The lowest P° level of three bosons on a centre of charge 18, by projecting the repulsion

Three identical spinless bosons of unit mass and charge −1 move around a fixed charge Z = 18. In the continuum and in atomic units, H = Σᵢ(pᵢ²/2 − 18/rᵢ) + Σᵢ<ⱼ 1/rᵢⱼ. The sector P° has L = 1 and odd parity, with multiplets at E₁ ≤ E₂ ≤ …. Enclose E₁.

Bounds and ranges are rounded outwards (lower ends down, upper ends up), with the blocks' levels rounded down. The shares kept and each step's gap come from the printed numbers.

Without repulsion the orbitals lie at −162/n², and P° begins with 1s²2p at −364.5; 1s²3p at −342. So E₁ ≥ −364.5. As Z → ∞ the lowest level becomes 1s²2p. The hydrogenic Slater integrals of 1s²2p, in units of Z, are F⁰ = 5/8 for 1s²; F⁰ = 59/243, G¹ = 112/2187 for 1s2p.

For a projector P on pair functions, Cauchy–Schwarz gives 1/r₁₂ ≥ P(P r₁₂ P)⁻¹P (Bazley). With a single function this replaces ⟨1/r₁₂⟩ by 1/⟨r₁₂⟩. At Z = 18 the three pairs of 1s²2p P° are:
pair | number | ⟨1/r₁₂⟩ | ⟨r₁₂⟩ | share kept
1s² S | 1 | F⁰ = 11.25 | 0.1215 | 73%
1s2p P° | 2 | F⁰ + G¹/3 = 4.678 | 0.2838 | 75%
Summed over pairs, that keeps 15.3 of a repulsion of 20.6.

Let P cover all pairs from 1s, 2p, so that a boson outside this set feels no repulsion. Lower all omitted orbitals of each l to the first of them, written for instance ≥3p (Fox). This comparison Hamiltonian splits into blocks. The inner block, with all three in the set, has two states, starting at −349.194. The others have infinitely degenerate levels. Here are the lowest few, one for each symmetry of the core, which is named by its largest component:
1s² S + ≥3p: −315.741 − 162/9 ≥ −333.741
1s2p P° + ≥2s: −198.977 − 162/4 ≥ −239.477
No such block undercuts −349.194, so E₁ ≥ −349.194.

Next we add hydrogenic shells or compact orbitals r^(l+j) exp(−36r), j = 0, 1, …, whose one-boson levels are also replaced by lower bounds. Compact (1,1) means one s and one p in all. At each step E₁ lies above the lesser of the two block columns, and below full CI in the same orbitals, all verified in interval arithmetic. Gaps are relative to 19.862, the best CI energy's rise above −364.5, and times leave out the integrals and the other moves.
step | added | states | inner block's lowest level | lowest other block | CI | gap | seconds | other moves tried, and their gaps
1 | 1s, 2p | 2 | −349.194 | S + ≥3p at −333.741 | −343.896 | 27% | 0.04 | –
2 | compact (1,1) | 12 | −346.786 | S + ≥3p at −331.714 | −344.011 | 14% | <0.01 | 3p: 23%
3 | compact (2,2,1) | 51 | −345.863 | S + ≥3p at −331.295 | −344.190 | 8.4% | 0.01 | 3p: 11%
4 | compact (3,3,2,1) | 174 | −345.388 | S + ≥3p at −331.175 | −344.330 | 5.3% | 0.04 | 3p: 5.9%; 3d: 8.3%
5 | 3p | 241 | −345.224 | S + ≥4p at −323.299 | −344.535 | 3.5% | 0.04 | compact (5,4,3,2): 3.6%; 3d: 5.2%
6 | compact (5,4,3,2) | 606 | −345.042 | S + ≥4p at −323.241 | −344.583 | 2.3% | 0.06 | 4p: 3.1%; 3d: 3.4%
7 | compact (7,6,5,4,3) | 2504 | −344.865 | S + ≥4p at −323.177 | −344.628 | 1.2% | 0.2 | 4p: 2.1%; 3d: 2.3%
8 | 4p | 2829 | −344.859 | S + ≥5p at −319.532 | −344.636 | 1.1% | 0.7 | 3d: 1.2%
9 | 5p | 3186 | −344.856 | S + ≥6p at −317.551 | −344.638 | 1.1% | 0.9 | 3d: 1.1%
Thus −344.856 ≤ E₁ ≤ −344.638, from step 9.

These diagnostics are uncertified, and use unrounded values. The last CI state's repulsion of 19.1 comes mainly from the pair symmetries below. The fourth column is the share that the projection misses in each step's own CI state. The last is how far the lowest inner level, whichever state that then is, falls if this symmetry's repulsion is dropped.
symmetry | pairs | repulsion | missed at steps 1–9 | fall
S | 1.00 | 10.9 | 27%, 6.6%, 3.3%, 2.4%, 2.4%, 1.9%, 1.3%, 1.3%, 1.3% | 11.0
P° | 2.00 | 8.18 | 25%, 15%, 6.9%, 3.2%, 2.3%, 1.5%, 0.69%, 0.68%, 0.67% | 8.70
In all 0.20 is missed, 72% of it in S pairs, against a last gap of 0.218. Traces aside, the CI state (in brackets, the inner block's) has 2.000 (2.000) s and 1.000 (1.000) p bosons, and in unscreened orbitals it includes 98.0% (97.9%) 1s²2p and 1.4% (1.4%) 1s²3p.

The P° continuum starts at the lowest S level of two bosons, which a separate calculation puts in [−312.91, −312.90]. So E₁ is bound by 31.72 to 31.96. With the inner block's next level in place of its lowest, the lower bound on E₂ first clears −344.638 at step 1, with −333.741, and reaches −327.275 at step 9, which proves E₂ − E₁ ≥ 17.363.

Beyond first order, Δ = E₁ + (9/8)Z² − 1.14474Z lies in [−0.962, −0.743]. Projection and CI at other charges give:
Z = 6 (1s, 2p–4p, 3d + 25 compact): E₁ in [−34.422, −34.364], Δ in [−0.791, −0.732]
Z = 10 (1s, 2p–5p + 25 compact): E₁ in [−101.905, −101.792], Δ in [−0.853, −0.739]